CH₃⁸⁺ as a T: a lower bound from the local energy, built term by term

An electron moves around these fixed nuclei, with positions (x, y, z) in bohr:
  1: charge 6 at (−0.002, 0, 0)
  2: charge 1 at (0.498, 0, 0)
  3: charge 1 at (−0.002, 0.5, 0)
  4: charge 1 at (−0.002, −0.5, 0)
E is the ground-state energy. In atomic units, without the constant repulsion between the nuclei, H = −∇²/2 + V, where V is the sum over the nuclei of −(charge)/(distance from the nucleus). Write Δ for ∇².
A variational calculation with many Gaussians gives E ≈ −23.980 (computed). The task is to prove a lower bound without a basis set.

Terms that are alike share a coefficient, and are written as sums:
  Σ is over all the nuclei
  Σ_A is over nucleus 1
  Σ_B is over nucleus 2
  Σ_C is over nuclei 3 and 4
  Σ_K is over the pair (1, 2), 0.50 apart
  Σ_L is over the pairs (1, 3) and (1, 4), 0.50 apart
  Σ_M is over the pairs (2, 3) and (2, 4), 0.71 apart
Inside a sum, a is the electron's distance from the first nucleus and b from the second. So |∇a| = 1 and Δa = 2/a, and c = ∇a·∇b is the cosine of the angle between the directions to the two nuclei. Also r² = x² + y² + z².

The local energy of φ = exp(−S) is
  W = Hφ/φ = V + ΔS/2 − |∇S|²/2.
For any state ψ, integration by parts gives ⟨ψ|H − W|ψ⟩ = ∫|∇ψ − ψ∇φ/φ|²/2 ≥ 0, so E ≥ inf W (Barta's inequality). Here S must be finite inside the region. It may have cusps, but no kink across a surface, which would add a delta function to W. W is concave in the coefficients of S, so optimizing them is a convex problem with one constraint for each configuration, and only a few constraints are active. Adding a multiple of f to S changes W at the rate Δf/2 − ∇S·∇f. It can raise the best bound by at most its coefficient times the sum of these rates, weighted by the active constraints' Lagrange multipliers. Limits are for ε → 0⁺. Where W diverges, the constraint is that its leading coefficient is not negative, and the rates are those of that coefficient. The rates use the printed coefficients. Multipliers and optimized values are only computed. The multipliers add up to 1, apart from those where W diverges, and negligible ones are left out. “Proved” means that W ≥ the bound was verified for all configurations by interval arithmetic on boxes, with 1/r as a coordinate far away, and with each pole bounded through its coefficient. Proved bounds are rounded down, and the gaps and their percentages come from the bounds and E as printed.

Start with S = α Σ_A(a) + β Σ_B(a) + γ Σ_C(a), a product of orbitals on all the nuclei. W's poles at the nuclei must not be negative, so α ≥ 6, β ≥ 1 and γ ≥ 1. But far away all the ∇a are parallel, so |∇S|² tends to at least 81, and the best bound is only −81/2. S needs each cusp only near its own nucleus.

Each new term comes from a scan of simple ones, with additive constants sized from the variational calculation. Every candidate in turn is added, with all the coefficients roughly optimized, and one is picked by how close its bound comes to the computed E, with a penalty for a long formula. The other candidates shown are sampled afterwards, favouring those that gain, but leaving out any that beat it or nearly tie. Pairs of the candidates shown are tried too, though some may be skipped. A pair is kept only if it looks clearly better than those tried that include the term picked and have no tiny coefficient. The search also tries dropping a term that it added earlier, or changing any additive constant in it. These tries are reported only when they are adopted.

Round 1. About 320 candidates are tried for a term δf, including these:
  f = ln(Σ(exp(−12a))), for which, with m for the sum, ∇m = Σ((−12 exp(−12a))∇a), Δm = Σ((144 − 24/a) exp(−12a)) and Δf = Δm/m − |∇m|²/m².
  f = Σ_M(ab/(a + b)), Δf = Σ_M(2a/(b(a + b)) + 2b/(a(a + b)) + 2c/(a + b) − 2a(2 + c)/(a + b)² − 2b(2 + c)/(a + b)² + 4ab(1 + c)/(a + b)³).
  f = ln(Σ(exp(−3a))), for which, with m for the sum, ∇m = Σ((−3 exp(−3a))∇a), Δm = Σ((9 − 6/a) exp(−3a)) and Δf = Δm/m − |∇m|²/m².
  f = ln(5 Σ_A(exp(−5a)) + Σ_B(exp(−5a)) + Σ_C(exp(−5a))).
  f = 1/Σ(a), for which, with m for the sum, ∇m = Σ((1)∇a), Δm = Σ(2/a) and Δf = 2|∇m|²/m³ − Δm/m².
  f = Σ_L(1/(a + b)), Δf = Σ_L(−2/(a(a + b)²) − 2/(b(a + b)²) + 4(1 + c)/(a + b)³).
  f = Σ_M(ln(0.1 + (a − b)²)), Δf = Σ_M(4(a − b)/(a(0.1 + (a − b)²)) − 4(a − b)/(b(0.1 + (a − b)²)) + 4(1 − c)/(0.1 + (a − b)²) + 8(a − b)²(c − 1)/(0.1 + (a − b)²)²).
With all the coefficients optimized again:
  f | best δ | bound
  ln(Σ(exp(−12a))) | −0.070 | −25.76
  Σ_M(ab/(a + b)) | 2.1 | −26.07
  ln(Σ(exp(−3a))) | −0.52 | −25.00
  ln(5 Σ_A(exp(−5a)) + Σ_B(exp(−5a)) + Σ_C(exp(−5a))) | −0.30 | −24.33
  1/Σ(a) | −3.8 | −35.88
  Σ_L(1/(a + b)) | −0.21 | −32.84
  Σ_M(ln(0.1 + (a − b)²)) | −0.18 | −30.55
Keep ln(5 Σ_A(exp(−5a)) + Σ_B(exp(−5a)) + Σ_C(exp(−5a))), so that S = α Σ_A(a) + β Σ_B(a) + γ Σ_C(a) + δ ln(5 Σ_A(exp(−5a)) + Σ_B(exp(−5a)) + Σ_C(exp(−5a))).
With δ = −0.3, γ = 0.15, β = 0.13 and α = 4.58, E ≥ −24.34 is proved, which leaves a gap of 0.36 to the computed E.
At the optimum, the active constraints are:
  (1) (0.25, 0.22, 0.05), 0.34 from nuclei 1 and 2: multiplier 0.58
  (2) (−0.1, 0, 0), 0.098 from nucleus 1: multiplier 0.42

Round 2. About 310 candidates are tried for a term ηf, including these:
  f = Σ_L((a − b)²), Δf = Σ_L(12 − 4a/b − 4b/a − 4c).
  f = Σ_K(ab/(0.05 + a + b)), Δf = Σ_K(2a/(b(0.05 + a + b)) + 2b/(a(0.05 + a + b)) + 2c/(0.05 + a + b) − 2a(2 + c)/(0.05 + a + b)² − 2b(2 + c)/(0.05 + a + b)² + 4ab(1 + c)/(0.05 + a + b)³).
  f = Σ_K(b/(0.5 + a)), Δf = Σ_K(2/(b(0.5 + a)) − 2b/(a(0.5 + a)²) − 2c/(0.5 + a)² + 2b/(0.5 + a)³).
  f = Σ_K(ab/(0.5 + a + b)), Δf = Σ_K(2a/(b(0.5 + a + b)) + 2b/(a(0.5 + a + b)) + 2c/(0.5 + a + b) − 2a(2 + c)/(0.5 + a + b)² − 2b(2 + c)/(0.5 + a + b)² + 4ab(1 + c)/(0.5 + a + b)³).
  f = ln(2 Σ_A(exp(−12a)) + Σ_B(exp(−12a)) + Σ_C(exp(−12a))).
  f = Σ_M(1/(a² + b²)), Δf = Σ_M(−12/(a² + b²)² + 8a²/(a² + b²)³ + 8b²/(a² + b²)³ + 16abc/(a² + b²)³).
  f = (x³ − 3xy²)/(0.1 + r²)³, Δf = −54x³/(0.1 + r²)⁴ + 162xy²/(0.1 + r²)⁴ + 48r²x³/(0.1 + r²)⁵ − 144r²xy²/(0.1 + r²)⁵.
With all the coefficients optimized again:
  f | rates at (1), (2) | weighted sum | best η | bound
  Σ_L((a − b)²) | 1.85, −2.08 | 0.20 | no gain (meaning under about 1% of what is left to gain)
  Σ_K(ab/(0.05 + a + b)) | −0.59, 2.1 | 0.54 | 0.17 | −24.26
  Σ_K(b/(0.5 + a)) | 6.2, −14 | −2.3 | −0.063 | −24.20
  Σ_K(ab/(0.5 + a + b)) | −0.26, 1.6 | 0.52 | 0.35 | −24.19
  ln(2 Σ_A(exp(−12a)) + Σ_B(exp(−12a)) + Σ_C(exp(−12a))) | 53, −47 | 11 | 0.0096 | −24.25
  Σ_M(1/(a² + b²)) | −78, 39 | −29 | −0.0023 | −24.28
  (x³ − 3xy²)/(0.1 + r²)³ | 140, 280 | 200 | 0.00022 | −24.30
Keep Σ_K(ab/(0.5 + a + b)), so that S = α Σ_A(a) + β Σ_B(a) + γ Σ_C(a) + δ ln(5 Σ_A(exp(−5a)) + Σ_B(exp(−5a)) + Σ_C(exp(−5a))) + η Σ_K(ab/(0.5 + a + b)).
With η = 0.35, δ = −0.24, γ = 0.2, β = 0.098 and α = 4.682, E ≥ −24.2 is proved, which leaves a gap of 0.22.
At the optimum, the active constraints are:
  (1) (−0.135, 0.001, 0.002), 0.13 from nucleus 1: multiplier 0.51
  (2) (0.16, 0, 0.13), 0.21 from nucleus 1: multiplier 0.46
  (3) (0, 0.57, 0), 0.070 from nucleus 3: multiplier 0.03

Round 3. About 310 candidates are tried for a term ζf, including these:
  f = x²y²/(0.01 + r²)², Δf = 2x²/(0.01 + r²)² + 2y²/(0.01 + r²)² − 44x²y²/(0.01 + r²)³ + 24r²x²y²/(0.01 + r²)⁴.
  f = Σ_B(ln(0.1 + a²)), Δf = Σ_B(6/(0.1 + a²) − 4a²/(0.1 + a²)²).
  f = Σ_L(ln(a + b)), Δf = Σ_L(2/(a(a + b)) + 2/(b(a + b)) − 2(1 + c)/(a + b)²).
  f = ln(Σ(a)), for which, with m for the sum, ∇m = Σ((1)∇a), Δm = Σ(2/a) and Δf = Δm/m − |∇m|²/m².
  f = Σ_M(ab/(0.5 + a + b)), Δf = Σ_M(2a/(b(0.5 + a + b)) + 2b/(a(0.5 + a + b)) + 2c/(0.5 + a + b) − 2a(2 + c)/(0.5 + a + b)² − 2b(2 + c)/(0.5 + a + b)² + 4ab(1 + c)/(0.5 + a + b)³).
  f = Σ_M(1/(a² + b²)).
With all the coefficients optimized again:
  f | rates at (1), (2), (3) | weighted sum | best ζ | bound
  x²y²/(0.01 + r²)² | 23, 9.3, 2.9 | 16 | 0.0018 | −24.164
  Σ_B(ln(0.1 + a²)) | −13, 17, −9.2 | 0.91 | 0.015 | −24.182
  Σ_L(ln(a + b)) | −0.88, −8.8, −7.1 | −4.7 | −0.023 | −24.104
  ln(Σ(a)) | −2.4, 1.8, −3.7 | −0.51 | −0.16 | −24.125
  Σ_M(ab/(0.5 + a + b)) | −2.00, 2.26, 1.80 | 0.074 | no gain
  Σ_M(1/(a² + b²)) | 38, −25, 28 | 8.7 | 0.00070 | −24.181
Keep Σ_L(ln(a + b)), so that S = α Σ_A(a) + β Σ_B(a) + γ Σ_C(a) + δ ln(5 Σ_A(exp(−5a)) + Σ_B(exp(−5a)) + Σ_C(exp(−5a))) + η Σ_K(ab/(0.5 + a + b)) + ζ Σ_L(ln(a + b)).
With ζ = −0.02, η = 0.46, δ = −0.245, γ = 0.2, β = 0.095 and α = 4.683, E ≥ −24.107 is proved, which leaves a gap of 0.13.
At the optimum, the active constraints are:
  (1) (−0.22, 0.16, 0), 0.27 from nucleus 1: multiplier 0.46
  (2) (0.14, 0.2, 0.13), 0.28 from nucleus 1: multiplier 0.36
  (3) (0.135, 0, 0), 0.14 from nucleus 1: multiplier 0.16
  (4) (0, 0.56, 0), 0.060 from nucleus 3: multiplier 0.02
  (5) (ε − 0.002, 0, 0), on nucleus 1: εW → α − 4.77δ + 0.5η + 4ζ − 6 (to three digits), multiplier 1.7

Round 4. About 310 candidates are tried for a term κf, including these:
  f = Σ_L(ab/(0.5 + a + b)), Δf = Σ_L(2a/(b(0.5 + a + b)) + 2b/(a(0.5 + a + b)) + 2c/(0.5 + a + b) − 2a(2 + c)/(0.5 + a + b)² − 2b(2 + c)/(0.5 + a + b)² + 4ab(1 + c)/(0.5 + a + b)³).
  f = z²/(0.05 + r²)², Δf = 2/(0.05 + r²)² − 28z²/(0.05 + r²)³ + 24r²z²/(0.05 + r²)⁴.
  f = x²y²/(0.1 + r²)³, Δf = 2x²/(0.1 + r²)³ + 2y²/(0.1 + r²)³ − 66x²y²/(0.1 + r²)⁴ + 48r²x²y²/(0.1 + r²)⁵.
  f = Σ_L(1/(0.1 + ab)), Δf = Σ_L(−2a/(b(0.1 + ab)²) − 2b/(a(0.1 + ab)²) − 2c/(0.1 + ab)² + 2a²/(0.1 + ab)³ + 2b²/(0.1 + ab)³ + 4abc/(0.1 + ab)³).
  f = Σ_K(1/(0.05 + ab)), Δf = Σ_K(−2a/(b(0.05 + ab)²) − 2b/(a(0.05 + ab)²) − 2c/(0.05 + ab)² + 2a²/(0.05 + ab)³ + 2b²/(0.05 + ab)³ + 4abc/(0.05 + ab)³).
  f = z²/(0.01 + r²), Δf = 2/(0.01 + r²) − 14z²/(0.01 + r²)² + 8r²z²/(0.01 + r²)³.
  f = ln(Σ_A(exp(−8a)) + Σ_B(exp(−8a)) + 0.5 Σ_C(exp(−8a))).
With all the coefficients optimized again:
  f | rates at (1), (2), (3), (4), (5) | weighted sum | best κ | bound
  Σ_L(ab/(0.5 + a + b)) | −2.0, −1.6, 0.72, 2.2, 1.0 | 0.36 | 0.079 | −24.078
  z²/(0.05 + r²)² | 65, 13, 210, 7.6, 0 | 68 | 0.000074 | −24.100
  x²y²/(0.1 + r²)³ | −24, −11, 11, 4.4, 0 | −13 | −0.00043 | −24.099
  Σ_L(1/(0.1 + ab)) | 91, 72, 53, −180, −100 | −97 | −0.00041 | −24.080
  Σ_K(1/(0.05 + ab)) | 97, 70, −21, 36, −200 | −270 | −0.00019 | −24.084
  z²/(0.01 + r²) | 12, 2.3, 35, 3.1, 0 | 12 | 0.00051 | −24.099
  ln(Σ_A(exp(−8a)) + Σ_B(exp(−8a)) + 0.5 Σ_C(exp(−8a))) | 23, 23, −3.2, −76, −7.7 | 3.7 | 0.020 | −24.048
Keep ln(Σ_A(exp(−8a)) + Σ_B(exp(−8a)) + 0.5 Σ_C(exp(−8a))), so that S = α Σ_A(a) + β Σ_B(a) + γ Σ_C(a) + δ ln(5 Σ_A(exp(−5a)) + Σ_B(exp(−5a)) + Σ_C(exp(−5a))) + η Σ_K(ab/(0.5 + a + b)) + ζ Σ_L(ln(a + b)) + κ ln(Σ_A(exp(−8a)) + Σ_B(exp(−8a)) + 0.5 Σ_C(exp(−8a))).
With κ = 0.02, ζ = −0.03, η = 0.5, δ = −0.293, γ = 0.2005, β = 0.0885 and α = 4.6282, E ≥ −24.05 is proved, which leaves a gap of 0.070.
At the optimum, the active constraints are:
  (1) (−0.22, 0.12, 0), 0.25 from nucleus 1: multiplier 0.48
  (2) (0.31, 0.24, 0.04), 0.31 from nucleus 2: multiplier 0.24
  (3) (0.07, 0, 0), 0.072 from nucleus 1: multiplier 0.17
  (4) (0.02, 0.22, 0), 0.22 from nucleus 1: multiplier 0.11
  (5) (ε − 0.002, 0, 0), on nucleus 1: εW → α − 4.77δ + 0.5η + 4ζ − 7.72κ − 6 (to three digits), multiplier 0.51
  (6) (ε − 0.002, 0.5, 0), on nucleus 3: εW → γ − 3.46δ + 2ζ − 7.66κ − 1 (to three digits), multiplier 0.077

Round 5. About 300 candidates are tried for a term νf, including these:
  f = Σ_L(a/(0.5 + b)), Δf = Σ_L(2/(a(0.5 + b)) − 2a/(b(0.5 + b)²) − 2c/(0.5 + b)² + 2a/(0.5 + b)³).
  f = Σ_K(1/(a² + b²)), Δf = Σ_K(−12/(a² + b²)² + 8a²/(a² + b²)³ + 8b²/(a² + b²)³ + 16abc/(a² + b²)³).
  f = x/√(0.01 + r²), Δf = 3r²x/((0.01 + r²)²√(0.01 + r²)) − 5x/((0.01 + r²)√(0.01 + r²)).
  f = x/(0.05 + r²)², Δf = 24r²x/(0.05 + r²)⁴ − 20x/(0.05 + r²)³.
One more from the sample is left out, because its weighted sum of rates is unreliable.
With all the coefficients optimized again:
  f | rates at (1), (2), (3), (4), (5), (6) | weighted sum | best ν | bound
  Σ_L(a/(0.5 + b)) | −4.37, −5.95, 15.7, −3.81, 2.00, −2.00 | −0.41 | −0.019 | −24.046
  Σ_K(1/(a² + b²)) | 34, 44, −210, 34, 0, 0 | −5.1 | no gain
  x/√(0.01 + r²) | 17, −5.4, −110, −1.8, 0, 0 | −12 | −0.0011 | −24.038
  x/(0.05 + r²)² | −13, 190, −5000, −24, 0, 0 | −810 | −0.000021 | −24.036
Keep x/(0.05 + r²)², so that S = α Σ_A(a) + β Σ_B(a) + γ Σ_C(a) + δ ln(5 Σ_A(exp(−5a)) + Σ_B(exp(−5a)) + Σ_C(exp(−5a))) + η Σ_K(ab/(0.5 + a + b)) + ζ Σ_L(ln(a + b)) + κ ln(Σ_A(exp(−8a)) + Σ_B(exp(−8a)) + 0.5 Σ_C(exp(−8a))) + νx/(0.05 + r²)².
With ν = −0.00002, κ = 0.02, ζ = −0.033, η = 0.556, δ = −0.293, γ = 0.212, β = 0.0807 and α = 4.6132, E ≥ −24.038 is proved, which leaves a gap of 0.058.
At the optimum, the active constraints with the largest multipliers are:
  (1) (0.038, 0.175, 0), 0.18 from nucleus 1: multiplier 0.206
  (2) (−0.11, 0, 0), 0.11 from nucleus 1: multiplier 0.21
  (3) (0.32, 0.22, 0.18), 0.34 from nucleus 2: multiplier 0.19
  (4) (−0.28, 0.1, 0), 0.30 from nucleus 1: multiplier 0.16

Round 6. About 290 candidates are tried for a term τf, including these:
  f = Σ_M(a/(0.2 + b)), Δf = Σ_M(2/(a(0.2 + b)) − 2a/(b(0.2 + b)²) − 2c/(0.2 + b)² + 2a/(0.2 + b)³).
  f = ln(2 Σ_A(exp(−8a)) + Σ_B(exp(−8a)) + Σ_C(exp(−8a))).
  f = ln(Σ_A(exp(−5a)) + Σ_B(exp(−5a)) + 0.2 Σ_C(exp(−5a))).
  f = y²/(0.01 + r²)², Δf = 2/(0.01 + r²)² − 28y²/(0.01 + r²)³ + 24r²y²/(0.01 + r²)⁴.
  f = Σ_M(a/(0.5 + b)), Δf = Σ_M(2/(a(0.5 + b)) − 2a/(b(0.5 + b)²) − 2c/(0.5 + b)² + 2a/(0.5 + b)³).
With all the coefficients optimized again:
  f | best τ | bound
  Σ_M(a/(0.2 + b)) | no gain
  ln(2 Σ_A(exp(−8a)) + Σ_B(exp(−8a)) + Σ_C(exp(−8a))) | 0.011 | −24.027
  ln(Σ_A(exp(−5a)) + Σ_B(exp(−5a)) + 0.2 Σ_C(exp(−5a))) | −0.014 | −24.028
  y²/(0.01 + r²)² | 0.0000013 | −24.035
  Σ_M(a/(0.5 + b)) | no gain
Keep ln(2 Σ_A(exp(−8a)) + Σ_B(exp(−8a)) + Σ_C(exp(−8a))), so that S = α Σ_A(a) + β Σ_B(a) + γ Σ_C(a) + δ ln(5 Σ_A(exp(−5a)) + Σ_B(exp(−5a)) + Σ_C(exp(−5a))) + η Σ_K(ab/(0.5 + a + b)) + ζ Σ_L(ln(a + b)) + κ ln(Σ_A(exp(−8a)) + Σ_B(exp(−8a)) + 0.5 Σ_C(exp(−8a))) + νx/(0.05 + r²)² + τ ln(2 Σ_A(exp(−8a)) + Σ_B(exp(−8a)) + Σ_C(exp(−8a))).
With τ = 0.011, ν = −0.00002, κ = 0.014, ζ = −0.034, η = 0.526, δ = −0.308, γ = 0.212, β = 0.0796 and α = 4.5991, E ≥ −24.029 is proved, which leaves a gap of 0.049.

In all, S = 4.5991 Σ_A(a) + 0.0796 Σ_B(a) + 0.212 Σ_C(a) − 0.308 ln(5 Σ_A(exp(−5a)) + Σ_B(exp(−5a)) + Σ_C(exp(−5a))) + 0.526 Σ_K(ab/(0.5 + a + b)) − 0.034 Σ_L(ln(a + b)) + 0.014 ln(Σ_A(exp(−8a)) + Σ_B(exp(−8a)) + 0.5 Σ_C(exp(−8a))) − 0.00002x/(0.05 + r²)² + 0.011 ln(2 Σ_A(exp(−8a)) + Σ_B(exp(−8a)) + Σ_C(exp(−8a)))
gives E ≥ −24.029. The gap is 0.20% of the binding energy, −E.